Gap of a valence-bond solid of spins 3/2 and 2

An infinite chain repeats the sites A, B, C, D, E, of spins 3/2, 3/2, 2, 2, 2. H = Σhᵢ has P(3) on AB, P(5/2) + P(7/2) on BC, P(3) + P(4) on CD, P(3) + P(4) on DE and P(5/2) + P(7/2) on EA, where P(J) projects two neighbours on total spin J. Bound the bulk gap Δ.

All bounds are rounded outwards (lower ones down, upper ones up). The percentage width comes from the printed bounds, as does the percentage after “at least”, which is rounded down.

The ground state Ω has n = 1, 2, 2, 2, 2 spin-½ singlets on AB, BC, CD, DE, EA, which caps J at 2, 3/2, 2, 2, 3/2, and is unique by the AKLT argument. With x = Sᵢ·Sᵢ₊₁:
AB: J = 0, 1, 2, 3 has x = −15/4, −11/4, −3/4, 9/4, so h = (4x + 15)(4x + 11)(4x + 3)/5760
BC, EA: J = 1/2, 3/2, 5/2, 7/2 has x = −9/2, −3, −1/2, 3, so h = −(2x + 9)(x + 3)(x − 4)/90
CD, DE: J = 0, 1, 2, 3, 4 has x = −6, −5, −3, 0, 4, so h = −(x + 6)(x + 5)(x + 3)(3x − 14)/1260

Upper bounds. The single mode ΣuᵢSᵢᶻΩ is orthogonal to Ω. Sᵢᶻ raises a bond's total spin J by at most 1, so the bond costs K|uᵢ − uᵢ₊₁|², with K the product of the top J's probability, the mean squared matrix element and the first penalty. Correlations are ⟨SᵢᶻSⱼᶻ⟩ = (Sᵢ+1)(Sⱼ+1)/3 times −n/(n+2) for each bond between.
bond | J: probability | squared element | K | −n/(n+2)
AB | 0: 1/6, 1: 5/12, 2: 5/12 | 2 → 3: 7/20 | 7/48 | −1/3
BC | 1/2: 1/2, 3/2: 1/2 | 3/2 → 5/2: 7/10 | 7/20 | −1/2
CD | 0: 1/5, 1: 9/20, 2: 7/20 | 2 → 3: 4/5 | 7/25 | −1/2
DE | 0: 1/5, 1: 9/20, 2: 7/20 | 2 → 3: 4/5 | 7/25 | −1/2
EA | 1/2: 1/2, 3/2: 1/2 | 3/2 → 5/2: 7/10 | 7/20 | −1/2
For uᵢ = (−1)ⁱ a cell has energy 1687/300 and squared norm 1473/47, so Δ ≤ 0.180. Multiplying uᵢ by 2, 2, 1, 3, 1 on A, B, C, D, E changes these to 2639/150 and 4712/47, so Δ ≤ 0.176. Optimizing a plane wave that alters Ω's matrix-product tensors on 1, 2, 3 sites (25, 107, 425 parameters, 0.8 s) gives Δ ≤ 0.176, 0.145, 0.1417 at a phase per cell of π. On 2 sites, waves with Sᶻ = 0, 1, 2 give 0.145, 0.145, 0.391.

On three sites the penalized spins of the two bonds overlap by 6j symbols. The lowest sectors of h₁ + h₂ with several states in which both bonds can be penalized:
sites | total spin | bond spins | overlaps | least nonzero level
ABC | 1 | 3 × 5/2 | [[√2/10]] | 50E² − 100E + 49 = 0, E = (10 − √2)/10
ABC | 2 | 3 × 5/2,7/2 | [[3√21/35,√7/35]] | 3/5
ABC | 3 | 3 × 5/2,7/2 | [[9√7/35,√70/35]] | (E − 1)(25E² − 50E + 12) = 0, E = (5 − √13)/5
BCD | 3/2 | 5/2,7/2 × 3 | [[3√21/35], [√7/35]] | 3/5
BCD | 5/2 | 5/2,7/2 × 3,4 | [[13√14/70,3√30/70], [3√42/70,√10/70]] | 875E⁴ − 3500E³ + 4710E² − 2420E + 336 = 0, E = 0.2156
BCD | 7/2 | 5/2,7/2 × 3,4 | [[2√105/35,4/7], [√70/14,√6/14]] | (E − 2)(35E² − 70E + 33) = 0, E = (35 − √70)/35
CDE | 2 | 3,4 × 3,4 | [[1/2,3√7/70], [3√7/70,1/70]] | (175E² − 260E + 84)(175E² − 440E + 264) = 0, E = (26 − 2√22)/35
CDE | 3 | 3,4 × 3,4 | [[7/10,√21/14], [√21/14,1/14]] | (35E² − 43E + 6)(35E² − 97E + 60) = 0, E = (43 − √1009)/70
CDE | 4 | 3,4 × 3,4 | [[1/2,√77/14], [√77/14,3/14]] | 5/7
EAB has the same least levels as ABC.
DEA has the same least levels as BCD.
Over all sectors, listed or not, the nonzero levels are at least 0.2788 on ABC and EAB; 0.2155 on BCD and DEA; 0.1605 on CDE. As H² ≥ Σ(hᵢ + hᵢ₊₁)² − Σhᵢ², and h² is at most its largest weight times h, H² ≥ γH holds with γ, set by CD, equal to 0.2155 + 0.1605 − 1, which is not positive.

Lower bounds. Let εₘ be the least nonzero level of m consecutive terms with open ends. Terms more than 1 apart commute, so their products are ≥ 0, and ‖h‖ ≤ 1. Squaring the block and adding its translates, as Knabe did, then gives Δ ≥ (mεₘ − 1)/(m − 1), which no length below makes positive. Gosset and Mozgunov's weights j(m + 1 − j) on the terms give (35/32)(ε₅ − 1/7) at m = 5. More flexibly, a semidefinite program makes Σᵢⱼhᵢhⱼ/(m − |i − j|) − γΣhᵢ/m + Y⊗1 − 1⊗Y ≥ 0 on the block, where Y acts on the excited states of m − 1 terms, within each total spin. Over all translates Y cancels and only distant products are missing, so H² ≥ γH and Δ ≥ γ.
m | largest matrix | εₘ ≥ | its total spin and sites | Gosset–Mozgunov | unknowns in Y | γ | seconds
2 | 5 | 0.1605 | 3, CDE | none | 9 | fails (≈ −0.54) | 0.06
3 | 15 | 0.1640 | 3/2, BCDE | none | 125 | 0.0382 | 0.3
4 | 52 | 0.1616 | 2, BCDEA | none | 1737 | 0.1323 | 3
5 | 216 | 0.1637 | 3/2, ABCDEA | 0.0227 | – | not run | 0.6

What mattered at m = 4. Each version of that inequality is limited by a worst block state (uncertified), whose products at distance 0, 1, … add up to about the best γ, in units of its energy. With Y = 0 it has 16, 34, 34, 16% of its energy on successive terms (averaged over degenerate states), whereas Y forces equal shares, on average over where the block starts.
version | % of its energy in the leading parts of h | products by distance | γ
Y = 0 | CD(3): 32, DE(3): 32, BC(5/2): 11, EA(5/2): 11, the rest: 14 | 1.000, −1.203, 0.146, 0.002 | none
no products beyond distance 1 | CD(3): 24, DE(3): 24, BC(5/2): 16, EA(5/2): 16, the rest: 20 | 1.000, −1.142 | none
full | CD(3): 26, DE(3): 26, BC(5/2): 16, EA(5/2): 16, the rest: 16 | 1.000, −1.004, 0.132, 0.005 | 0.1323

So 0.1323 ≤ Δ ≤ 0.1417, a width of 6.6% of the upper bound. The bound from the best explicit u above is too high by at least 24%.